Weighted clusters for the spin-1/2 Heisenberg model on a modulated square-octagon lattice, J = (0.4, −0.5, 1)

Spins 1/2 sit on an infinite square-octagon lattice with a periodic pattern of couplings. Its 2D cell has eight sites (A1 to A8), and A6(0,−1) is A6 shifted by (0,−1) cells. Each cell's twelve bonds form three symmetry classes:
class 1, J₁ = 0.4: A1–A8, A2–A3, A4–A5, A6–A7 (making dimers)
class 2, J₂ = −0.5: A1–A6, A2–A4, A3–A5, A7–A8 (making dimers)
class 3, J₃ = 1: A1–A2, A3–A6(0,−1), A4–A8(−1,0), A5–A7(−1,−1) (making dimers)
H = Σ J Sᵢ·Sⱼ counts each bond once, with ħ = 1. Bound the ground-state energy per site, e.

Bounds are rounded outwards (lower ones down, upper ones up). Unless stated otherwise, gaps and percentages come from the printed numbers.

Let c₁, c₂, c₃ be the means of ⟨S·S⟩ over each class. Then e = 0.2 c₁ − 0.25 c₂ + 0.5 c₃. Adding angular momenta shows −c₂ ≥ −1/4 on a bond, c₃ ≥ −3/4 on a bond and c₁ + c₃ ≥ −1 on a two-arm star (A1, A2, A8). Multiplying by 0.25, 0.3 and 0.2 and summing gives e ≥ −0.4875.

Any state bounds e from above. These repeat a unit along the given cell vectors, perhaps with commuting or disjoint gates on top, so that interval arithmetic can evaluate them on the infinite lattice.
optimized unit | repeated by | e ≤
16 unentangled spins | (1,1) (1,−1) | −0.2375 + 10⁻⁶
16 spins with 24 commuting gates exp(−iθSᶻSᶻ), one a bond, in local axes | (1,1) (1,−1) | −0.375 + 10⁻⁶
one 16-site cluster | (1,0) (0,2) | −0.3862
one 16-site cluster joined by three 4-site gates | (1,0) (0,2) | −0.3865

For Anderson's cluster bound, spread one cell's total couplings, 1.6 for c₁, −2 for c₂ and 4 for c₃, over the matching terms in a cluster, to make an operator W. Averaged over its symmetry copies, ⟨W⟩ = 8e in the ground state, so e ≥ λ/8 for its lowest eigenvalue λ. The weights can be tuned, and other terms added with weights that cancel over equivalent places, since neither changes that average. These are six of 50 clusters tried with tuned weights, each the best trade-off of bound and simplicity in its size range, except V, picked as a weaker contrast:
I, A1 with its three neighbours and two further sites: A1, A2, A6, A8, A3, A4(1,0)
II, A1 with its three neighbours and four further sites: A1, A2, A6, A8, A7, A3, A4(1,0), A6(0,−1)
III, A1 with its three neighbours and seven further sites: A1, A2, A6, A8, A7, A3, A3(0,1), A4, A4(1,0), A6(0,−1), A8(−1,0)
IV, a class-3 bond with its four neighbours and six further sites: A1, A2, A3, A8, A4, A6, A5, A7, A3(0,1), A8(−1,0), A4(1,0), A6(0,−1)
V, a square with its four neighbours and four further sites: A1, A6, A7, A8, A2, A3(0,1), A4(1,0), A5(1,1), A3, A2(0,1), A5(1,0), A4(1,1)
VI, an octagon with its eight neighbours: A1, A2, A3, A6(0,−1), A7(0,−1), A5(1,0), A4(1,0), A8, A4, A5, A6, A7, A1(0,−1), A2(1,0), A3(1,0), A8(0,−1)

The table has certified lower bounds on e, with the number of free weights in brackets. The gap is from a row's best bound to the best trial state's energy, relative to that energy's magnitude, 0.3865.
cluster | sites | bonds by class | equal weights | tuned weights | added pair terms | added four-site terms | gap | seconds
I | 6 | 2+1+2 | −0.4258 | −0.4115 (2) | −0.4101 (4) | none free | 6.1% | 0.1
II | 8 | 3+2+3 | −0.4528 | −0.4072 (5) | −0.4057 (14) | −0.4052 (50) | 4.8% | 0.3
III | 11 | 3+3+5 | −0.4162 | −0.4006 (8) | −0.3993 (33) | not run | 3.3% | 0.8
IV | 12 | 4+4+5 | −0.4124 | −0.4004 (4) | −0.3992 (13) | not run | 3.3% | 0.7
V | 12 | 6+2+4 | −0.4065 | −0.4042 (1) | −0.4034 (3) | none free | 4.4% | 0.4
VI | 16 | 8+8+4 | −0.4618 | −0.4030 (1) | none free | not run | 4.3% | 13
On IV, tuned weights close 46% of the gap from −0.4124 and added pair terms 4.6%. The 11 sites of III beat the 12 of V by 0.0041.

Number the sites of III from 1 to 11. Each row's terms share its weight evenly.
for | terms | equal weight | mean in a ground state of that W | tuned weight
c₁ | 1–4 | 8/15 | −0.192 | 0.8
c₁ | 2–6 | 8/15 | −0.169 | 0.7
c₁ | 3–5 | 8/15 | −0.331 | 0.1
c₂ | 1–3 | −2/3 | 0.135 | −1
c₂ | 2–8 | −2/3 | 0.117 | −0.9
c₂ | 4–5 | −2/3 | 0.171 | −0.1
c₃ | 1–2 | 0.8 | −0.630 | 3
c₃ | 3–7 | 0.8 | −0.612 | 0.3
c₃ | 4–9 | 0.8 | −0.664 | 0.4
c₃ | 6–10 | 0.8 | −0.715 | 0.2
c₃ | 8–11 | 0.8 | −0.726 | 0.1
Equal weights let c₃ be −0.726 on 8–11 but −0.612 on the equivalent 3–7. Tuning gives these two terms the weights 0.10 and 0.30, and both means become −0.685 in a mixture of the tuned W's lowest states. For total Sᶻ = 1/2, 3/2, 5/2, 7/2, 9/2, W's lowest levels are −3.2056, −3.1279, −2.9021, −2.5784, −2.1238, and no other sector goes below the least of them. With these rounded weights, interval Cholesky factorization proves W ≥ −3.2057, so e ≥ −0.4008. The table's −0.4006 comes from a separate certificate, with the weights tuned to seven decimals.

That optimum still tells apart operators that the lattice makes equivalent. Added terms equalize the sets (a) and (b) in turn, each the best of up to four tried, using six of the 25 further free weights.
set | added terms | mean just before its turn | weight
(a) | S·S on 1–5 | −0.056 | 0.2
(a) | S·S on 3–4 | −0.110 | −0.1
(a) | S·S on 6–8 | −0.151 | −0.1
(b) | S·S on 1–6 | 0.116 | 0.3
(b) | S·S on 1–9 | 0.116 | 0
(b) | S·S on 2–4 | 0.117 | 0
(b) | S·S on 2–10 | 0.115 | −0.5
(b) | S·S on 5–7 | 0.128 | 0.2
The eleven earlier weights are now 0.8, 0.6, 0.2, −1, −1, 0, 3.3, 0.3, 0.2, 0.1, 0.1. With this rounding, W ≥ −3.1974, so e ≥ −0.3997, a gain of 0.0011. With unrounded weights, the two steps bring 83% and 17% of the gain. The table's −0.3993 comes from a separate certificate, with all 33 free weights tuned to seven decimals.

The best lower bound is the table's entry for IV with added pair terms, whose certificate isn't printed. So −0.3992 ≤ e ≤ −0.3865, which is 0.1490 to 0.1617 below the unentangled state's −0.2375. Quantum Monte Carlo on 800 sites at temperature 1/40 gives an uncertified −0.3946 ± 0.0001, 36% of the way from the lower bound to the upper.
uncertified mean | optimum of cluster IV | best trial state | difference × coefficient in e
c₁ | −0.1373 | −0.0982 | 0.0078
c₂ | 0.1075 | 0.0229 | 0.0212
c₃ | −0.6896 | −0.7224 | −0.0164
The last column adds up to 0.0126, which differs from cluster IV's gap of 0.0127 owing to rounding.

Retuning cluster IV, without added terms, at other values of J₂ gives these bounds, beside its uncertified means:
J₂ | e ≥ | c₁ | c₂ | c₃
−1.1 | −0.4456 | −0.20 | 0.18 | −0.61
−0.9 | −0.4284 | −0.19 | 0.16 | −0.63
−0.7 | −0.4131 | −0.17 | 0.14 | −0.66
−0.3 | −0.3909 | −0.13 | 0.08 | −0.71
−0.1 | −0.3854 | −0.11 | 0.03 | −0.72
0.3 | −0.3924 | −0.13 | −0.11 | −0.70
Used as a trial state at another J₂, the original ground state has energy e + (0.5 c₂)(J₂ + 0.5), which can't be below that row's bound. Since e ≤ −0.3865, J₂ = −0.1 gives c₂ ≥ (−0.3854 + 0.3865)/0.2 ≥ 0.005 and J₂ = −1.1 gives c₂ ≤ (−0.4456 + 0.3865)/(−0.3) ≤ 0.197.